Frustrating spins 1/2 on a vertex-sharing pair of tetrahedra

All 7 sites have spin s = 1/2. H = Σ J Sᵢ·Sⱼ over 12 bonds:
J = 1 on 1–4, 2–4, 3–4, 4–6, 4–7, 5–6, 5–7
J = x on 1–2, 1–3, 2–3, 4–5, 6–7
As x rises from 0, bound the first point x* at which the ground state's total spin changes.

Bounds are rounded outwards (lower ones down, upper ones up), and the intercepts and slopes of the states' lines are rounded up. Percentages come from the printed bounds.

Write H = A + xB. For x ≤ 0, Lieb–Mattis applies to the sublattices {1,2,3,6,7} and {4,5}, of spins 5×1/2 = 5/2 and 2×1/2 = 1, so S = 3/2. Let E be the lowest energy with S = 3/2, and F that of the other 3 sectors. Certified diagonalization (<0.1 s) gives, at x = 0:
S | multiplets | energy ≥ | slope ⟨B⟩ ≤
1/2 | 14 | −2.202 | −0.277
3/2 | 14 | −2.668 | 1.197
5/2 | 6 | −1.317 | 0.957
7/2 | 1 | 1.749 | 1.251

Split B into solvable pieces, with S(…) summing spins:
  0.5 S(1,2,3)² ≥ 0.5×(1/2)×(3/2) = 0.375
  S₄·S₅ ≥ −(1/2)×(1/2 + 1) = −0.75
  S₆·S₇ ≥ −(1/2)×(1/2 + 1) = −0.75
Subtract the squares' s(s+1) terms, 1.5×0.75 = 1.125. So B ≥ 0.375 − 0.75 − 0.75 − 1.125 = −2.25. By Weyl, F ≥ −2.202 − 2.25x while E's state at x = 0 gives E ≤ −2.667 + 1.197x, so x* ≥ 0.465/3.447 ≥ 0.134.

E and F are concave, so they lie above their chords and below their states' lines ⟨A⟩ + x⟨B⟩. The spin holds while one of E's lines is under F's chords, and has changed once one of F's lines is under E's chords. A coarse scan first finds the spin changed at x = 0.5, so start there.
x = 0.5: E ≥ −2.075 with line −2.66 + 1.171x, and F ≥ −2.345 (S = 1/2) with line −2.196 − 0.295x.
  −2.66 + 1.171x minus F's chord is −0.458 at 0 and 0.2705 at 0.5, so x* ≥ 0.5×0.458/0.7285 ≥ 0.3143.
  −2.196 − 0.295x minus E's chord is 0.472 at 0 and −0.2685 at 0.5, so x* ≤ 0.5×0.472/0.7405 ≤ 0.3188.
x = 0.317: E ≥ −2.2903 with line −2.6647 + 1.1816x, and F ≥ −2.2911 (S = 1/2) with line −2.1999 − 0.2872x.
  −2.6647 + 1.1816x minus F's chord is −0.4627 at 0 and 0.0009672 at 0.317, so x* ≥ 0.317×0.4627/0.4636672 ≥ 0.3163.
  −2.1999 − 0.2872x minus E's chord is 0.4681 at 0 and −0.0006424 at 0.317, so x* ≤ 0.317×0.4681/0.4687424 ≤ 0.3166.

So 0.3163 ≤ x* ≤ 0.3166. The width is 0.095% of the lower end, and Weyl's bound reached 42% of that end. To first order in x, S = 1/2 would cross at (−2.202 + 2.668)/(1.197 + 0.277) ≈ 0.316. Classical spins start to cant near 0.333. Further diagonalization finds a ground state with S = 1/2 at x = 0.318, 0.5, 1, 1.5, 2, 3, 5 and 10.